The Neumann gap of a polyomino of 22 squares

· · A B · · ·
· · C · · · ·
· · D E · · ·
· F G H I · ·
· J · K L M ·
N O P Q R S T
U · · · V · ·

With ∂ψ/∂n = 0 on the boundary of these 22 unit squares, the continuum −∇² has λ₁ = 0. Bound λ₂. Where is its eigenfunction steepest?

Bounds are rounded outwards (lower ones down, upper ones up). Widths come from the printed bounds.

Let m be the mean of ψ on a square. Over adjacent pairs, Σ(m − m′)² ≤ ∫|∇ψ|², and the variance within the squares is at most ∫|∇ψ|²/π². Adding the variances between and within them gives 1/λ₂ ≤ 1/a + 1/π², where a is the gap of the squares' graph Laplacian.

Dropping DG, KL, OP, QR and RS leaves a tree. Join every pair of squares by its path. By Cauchy–Schwarz, 22/a is at most the largest total length of the paths through one link.

link | smaller side | sizes | each side's summed distances to it | total length
HI | ILMRSTV | 7, 15 | 15, 42 | 7×15 + 15×15 + 7×42 = 624
GH | FGJNOU | 6, 16 | 15, 43 | 6×16 + 16×15 + 6×43 = 594
IL | LMRSTV | 6, 16 | 9, 57 | 6×16 + 16×9 + 6×57 = 582
FG | FJNOU | 5, 17 | 10, 59 | 5×17 + 17×10 + 5×59 = 550
EH | ABCDE | 5, 17 | 10, 49 | 5×17 + 17×10 + 5×49 = 500
FJ | JNOU | 4, 18 | 6, 76 | 4×18 + 18×6 + 4×76 = 484
DE | ABCD | 4, 18 | 6, 66 | 4×18 + 18×6 + 4×66 = 444
JO | NOU | 3, 19 | 3, 94 | 3×19 + 19×3 + 3×94 = 396
CD | ABC | 3, 19 | 3, 84 | 3×19 + 19×3 + 3×84 = 366
LM | MST | 3, 19 | 3, 76 | 3×19 + 19×3 + 3×76 = 342
HK | KPQ | 3, 19 | 3, 58 | 3×19 + 19×3 + 3×58 = 288
NO | NU | 2, 20 | 1, 113 | 2×20 + 20×1 + 2×113 = 286
AC | AB | 2, 20 | 1, 103 | 2×20 + 20×1 + 2×103 = 266
MS | ST | 2, 20 | 1, 95 | 2×20 + 20×1 + 2×95 = 250
LR | RV | 2, 20 | 1, 79 | 2×20 + 20×1 + 2×79 = 218
KQ | PQ | 2, 20 | 1, 77 | 2×20 + 20×1 + 2×77 = 214
NU | U | 1, 21 | 0, 133 | 21 + 133 = 154
AB | B | 1, 21 | 0, 123 | 21 + 123 = 144
ST | T | 1, 21 | 0, 115 | 21 + 115 = 136
RV | V | 1, 21 | 0, 99 | 21 + 99 = 120
PQ | P | 1, 21 | 0, 97 | 21 + 97 = 118

So a ≥ 11/312 and λ₂ ≥ 0.0351. The full Laplacian has the diagonal (2, 1, 2, 3, 2, 2, 3, 4, 2, 2, 3, 4, 2, 2, 3, 2, 3, 4, 3, 1, 1, 1). With 0.122 taken off it, the pivots are 1.88, 0.346, 0.525, 0.973, 0.850, 1.88, 0.075, −62.4, 1.89, 1.48, 2.85, 2.98, 1.54, 1.88, 1.65, 1.27, 1.76, 2.75, 1.65, 0.272, 0.058, 0.0018. Only H's is negative, so a > 0.122 and λ₂ ≥ 0.120. From above, try a bilinear ψ with these corner values:

 ·  · 21 22 23  ·  ·  ·
 ·  · 18 20 23  ·  ·  ·
 ·  · 11  9  5  ·  ·  ·
 ·  1  3  4  1 −2  ·  ·
 · −1  0  0 −2 −4 −6  ·
−6 −4 −4 −4 −5 −6 −7 −8
−6 −6 −5 −5 −6 −7 −8 −8
−6 −6  ·  · −7 −7  ·  ·

Summed from A to V, ∫|∇ψ|² = (52 + 34 + 502 + 264 + 196 + 52 + 76 + 112 + 76 + 76 + 88 + 52 + 28 + 16 + 16 + 6 + 12 + 12 + 12 + 4 + 0 + 4)/6 = 845/3, ∫ψ² = (14788 + 17440 + 7816 + 1770 + 910 + 46 + 148 + 76 + 148 + 220 + 316 + 676 + 1204 + 1096 + 820 + 732 + 906 + 1302 + 1770 + 2164 + 1296 + 1642)/36 = 28643/18 and ∫ψ = 3/2. Without its mean, ψ gives λ₂ ≤ 0.178. On triangles of diameter h, Crouzeix–Raviart elements with Liu's correction, and conforming linear ones, give these lower and upper bounds:

h | edges | lower | upper | width/upper | time
1 | 150 | 0.137 | 0.177 | 23% | 10 ms
1/2 | 564 | 0.146 | 0.162 | 9.9% | 30 ms
1/4 | 2184 | 0.1506 | 0.1567 | 3.9% | 40 ms
1/8 | 8592 | 0.1523 | 0.1548 | 1.6% | 0.3 s (also bounding λ₃ to λ₆)

As the last mesh also gives λ₃ ≥ 0.202, the level is simple. An accurate trial state spends these percentages of its kinetic energy in each square, uncertified:

 ·  ·  5  2  ·  ·  ·
 ·  · 25  ·  ·  ·  ·
 ·  · 19  9  ·  ·  ·
 ·  3  6  8  4  ·  ·
 ·  5  ·  5  3  1  ·
 1  1 <1  1  1  1 <1
<1  ·  ·  · <1  ·  ·

C, D and E take 53% of it, on 14% of the area.